Diffusion coefficient of a generalized exclusion process with up to 3 particles a site

Each site of an infinite chain holds 0 to 3 particles. Strings of adjacent sites change at these rates:
10 ⇌ 01: 2 both ways
11 ⇌ 02: 3 both ways
12 ⇌ 03: 6 forward, 3 back
20 ⇌ 11: 3 both ways
21 ⇌ 12: 1 both ways
22 ⇌ 13: 6 forward, 3 back
30 ⇌ 21: 3 forward, 6 back
31 ⇌ 22: 3 forward, 6 back
32 ⇌ 23: 3 both ways
In equilibrium the sites are independent, and 0, 1, 2, 3 have probabilities 27/41, 9/41, 3/41, 2/41. Particles are conserved, so there is no gap: if nothing else is conserved, hydrodynamics predicts that a wave of small wave number k relaxes at the rate Dk². Bound the Green–Kubo coefficient D.

Bounds are rounded outwards (lower ones down, upper ones up). Percentages come from the printed bounds, and the one after “at least” is rounded down.

The density is 21/41, and the particle number's variance per site is χ = 1158/1681. By the Varadhan–Spohn formula, Dχ is the infimum of ΣPc(d + δG)². The sum is over the forward moves, of probability P, rate c and particle displacement d, and δG is the change in any weighted count G of local patterns. G = 0 gives Dχ ≤ (243/1681)(2) + (81/1681)(3) + (27/1681)(6) + (81/1681)(3) + (27/1681) + (9/1681)(6) + (54/1681)(3) + (18/1681)(3) + (6/1681)(3) = 1449/1681, so D ≤ 483/386.

Upper bounds. Let N count a pattern, with * for any site. Scaling one count optimally removes b²/A, where b = ΣPc·d·δG and A = ΣPc·δG². For G = N(12) − N(21), the flux Pc, in units of 1/2825761, splits by (d, δG) as (1, −1): 657072, (1, 0): 1530972, (1, 1): 219186, (1, 2): 28539. The distinct gains from a pattern of up to 2 sites that contains no 0, alone or less its mirror image:
G | b | A | D ≤
N(12) | −0.06738 | 0.2267 | 1.223
N(13) | 0.01802 | 0.09656 | 1.247
N(23) | 216/68921 | 0.03432 | 1.251
N(12) − N(21) | −0.1348 | 0.3505 | 1.177
N(13) − N(31) | 0.03604 | 0.1598 | 1.240
N(23) − N(32) | 432/68921 | 0.08477 | 1.251
Together, N(12) − N(21), N(23) − N(32) and N(13) − N(31) have A = [[0.3505,0.03730,−0.03730], [0.03730,0.08477,−0.03317], [−0.03730,−0.03317,0.1598]] and b = (−0.1348, 432/68921, 0.03604). The weights −A⁻¹b = (0.398, −0.328, −0.201) remove b·A⁻¹b, and give D ≤ 1.160.

Lower bounds. Take other reversible rates a, of either sign, on the same moves, such that forward minus backward rates in a window equal h(window less its last site) − h(window less its first). Then ΣPa·δG = 0 for every G, and Cauchy–Schwarz gives Dχ ≥ (ΣPad)²/Σ(Pa²/c).
With each rule padded to 2 sites, take a = 4 for 10→01, 4 for 11→02, 6 for 12→03, 4 for 20→11, 6 for 21→12, −2 for 22→13, 3 for 30→21, −1 for 31→22, −1 for 32→23. Then h = 4[1] + 4[2] + 3[3], where brackets test a pattern. So Dχ ≥ (2064/1681)²/(4118/1681), and D ≥ 0.8933.

Optimizing over all patterns, or all such rates, within a window:
sites | independent choices of a | D ≥ | D ≤ | seconds
2 | 3 | 0.8944 | 1.160 | 0.01
3 | 3 | 0.8944 | 1.155 | 0.09
4 | 24 | 1.138 | 1.154 | 2
5 | 78 | 1.142 | – | 1

So 1.142 ≤ D ≤ 1.154, a width of 1.0% of the upper bound. The uncorrelated estimate G = 0 is too high by at least 8.4%. With the same rates at other densities (a on 4 sites, G on 3):
density | bound from G = 0 | D ≥ | D ≤
789/20441 | 1.908 | 1.900 | 1.902
105/821 | 1.683 | 1.643 | 1.646
9/5 | 1.148 | 1.001 | 1.053
183/67 | 1.686 | 1.619 | 1.630